The best shape of cluster for the Hubbard model on the face-centred cubic lattice at n = 1

Spin-½ electrons move on an infinite three-dimensional lattice. The bond vectors, in the lattice basis, are (1,0,0), (0,1,0), (0,0,1), (1,0,−1), (1,−1,0), (0,1,−1). Each site has twelve bonds.

  H = −Σ_bonds t T_ij + Σ_sites U d_i,

with T_ij = Σ_σ (c†_iσ c_jσ + h.c.), n_i = n_i↑ + n_i↓ and d_i = n_i↑ n_i↓. Here t = 1 and U = 1. There is n = 1 electron per site, and e is the ground-state energy per site.

Which of these clusters of four sites gives the highest lower bound on e? Sites are named by position, so 100 is the site at (1,0,0).
  (a) 011 012 100 101
  (b) 010 011 012 101
  (c) 001 002 010 100
  (d) 010 011 100 101
  (e) 010 011 100 110
  (f) 000 001 010 100

Bounds are rounded outwards (lower ones down, upper ones up), and a tiny safety margin can shift even round values. Gaps come from the printed numbers.

Averaging a ground state over the lattice's symmetries keeps its energy and gives equivalent terms equal means. So if a cluster operator h has the same total coefficient, for each type of term, as one cell of H − μ Σ n_i, then e − μ = ⟨h⟩, which is at least the lowest level λ of h over all sectors of particle number and Sᶻ. Each bound has its own best μ, and a cluster's means refer to a mixture of the lowest states of h with the right density. A cell has six bonds, so with the sites numbered as listed, equal weights are:
cluster | bonds | shape | weight of a bond | of a site
(a) | 12 14 34 | path | 2 | 1/4
(b) | 12 23 24 | star | 2 | 1/4
(c) | 12 13 14 34 | triangle, one dangling site | 3/2 | 1/4
(d) | 12 13 24 34 | 4-ring | 3/2 | 1/4
(e) | 12 13 14 24 34 | two triangles | 6/5 | 1/4
(f) | 12 13 14 23 24 34 | complete graph | 1 | 1/4

Upper bounds come from trial states. Uncorrelated sites, filled at random so as to minimize just the on-site terms, have energy 0. A Hartree–Fock state with no appreciable local spins and about equal densities on all sites gives e ≤ −2.3632. Separate rods holding 13/24 of the bonds, in matrix-product states of bond dimension 50, give e ≤ −1.6212. A gap is the distance from a lower bound to −2.3632, relative to the energy 2.3632 gained over the uncorrelated sites.

Each bound is at its best μ. N lists the particle numbers in one optimal mixture, with uncertified probabilities.
cluster | equal weights | optimized weights | gap | N | seconds
(a) | −8.6976 | −8.2381 | 249% | 4 | 0.1
(b) | −6.7631 | −6.6828 | 183% | 2 (0.07), 3 (0.06), 4 (0.76), 5 (0.03), 6 (0.08) | 0.1
(c) | −7.1772 | −5.7800 | 145% | 4 | 0.2
(d) | −5.8167 | −5.8167 | 146% | 4 | <0.1
(e) | −5.8655 | −5.1395 | 117% | 4 | 0.1
(f) | −3.8187 | −3.8187 | 62% | 4 | <0.1

Cluster (f) is best either way. Here a cluster with more bonds always gives the better optimized bound. Reweighting helps (c) most, by 1.3972.

The weights of (a), at μ = 0, round to
  h = −3(T_12 + T_34)/2 − 3 T_14 + 0.88(d_1 + d_4)/2 + 0.12(d_2 + d_3)/2 − 0.19(n_1 + n_4)/2 + 0.19(n_2 + n_3)/2.
With 0, 1, 2, … electrons the lowest levels are about 0.00, −3.69, −7.22, −7.74, −8.238, −7.49, −6.72, −2.94, 1.00. The proved minimum gives e ≥ −8.2381.

The weights of (e), at μ = 2.89, round to
  h = −4.77(T_12 + T_13 + T_24 + T_34)/4 − 1.23 T_14 + 0.73(d_1 + d_4)/2 + 0.27(d_2 + d_3)/2 − 2.72(n_1 + n_4)/2 − 0.17(n_2 + n_3)/2.
The levels are about 0.00, −4.03, −7.96, −8.030, −8.030, −8.027, −7.84, −6.33, −4.78. The proved minimum gives e ≥ −8.0302 + 2.89 = −5.1402. A separate certificate, not shown, has less rounded coefficients, and its own minimum over all particle numbers gives −5.1395.

For (f) the weights, at μ = 4.27, round to
  h = −6(T_12 + T_13 + T_14 + T_23 + T_24 + T_34)/6 + (d_1 + d_2 + d_3 + d_4)/4 − 4.27(n_1 + n_2 + n_3 + n_4)/4.
The levels are about 0.00, −4.07, −8.074, −8.080, −8.089, −8.088, −7.91, −7.72, −7.54. The proved minimum gives e ≥ −8.0887 + 4.27 = −3.8187.

The gap 1.4555 of (f) splits among the terms of H by the difference of their uncertified means:
term | coefficient per site | mean in the bound | in the best trial state | part of the gap
T_ij | −6 | 0.6657 | 0.4355 | 1.381
d_i | 1 | 0.1753 | 0.2500 | 0.075

Two shapes can share H, each adding its own λ. Pairing (f) with (a), (b), (c), (d) or (e) gains nothing at this precision.

Result: −3.8187 ≤ e ≤ −2.3632, a gap of 62%. The lower bound comes from cluster (f), as worked above.

With U set to zero, the optimized bounds become (a) −8.4853, (b) −6.9283, (c) −6.0001, (d) −6.0001, (e) −5.3666 and (f) −4.0001, so the lead is unchanged.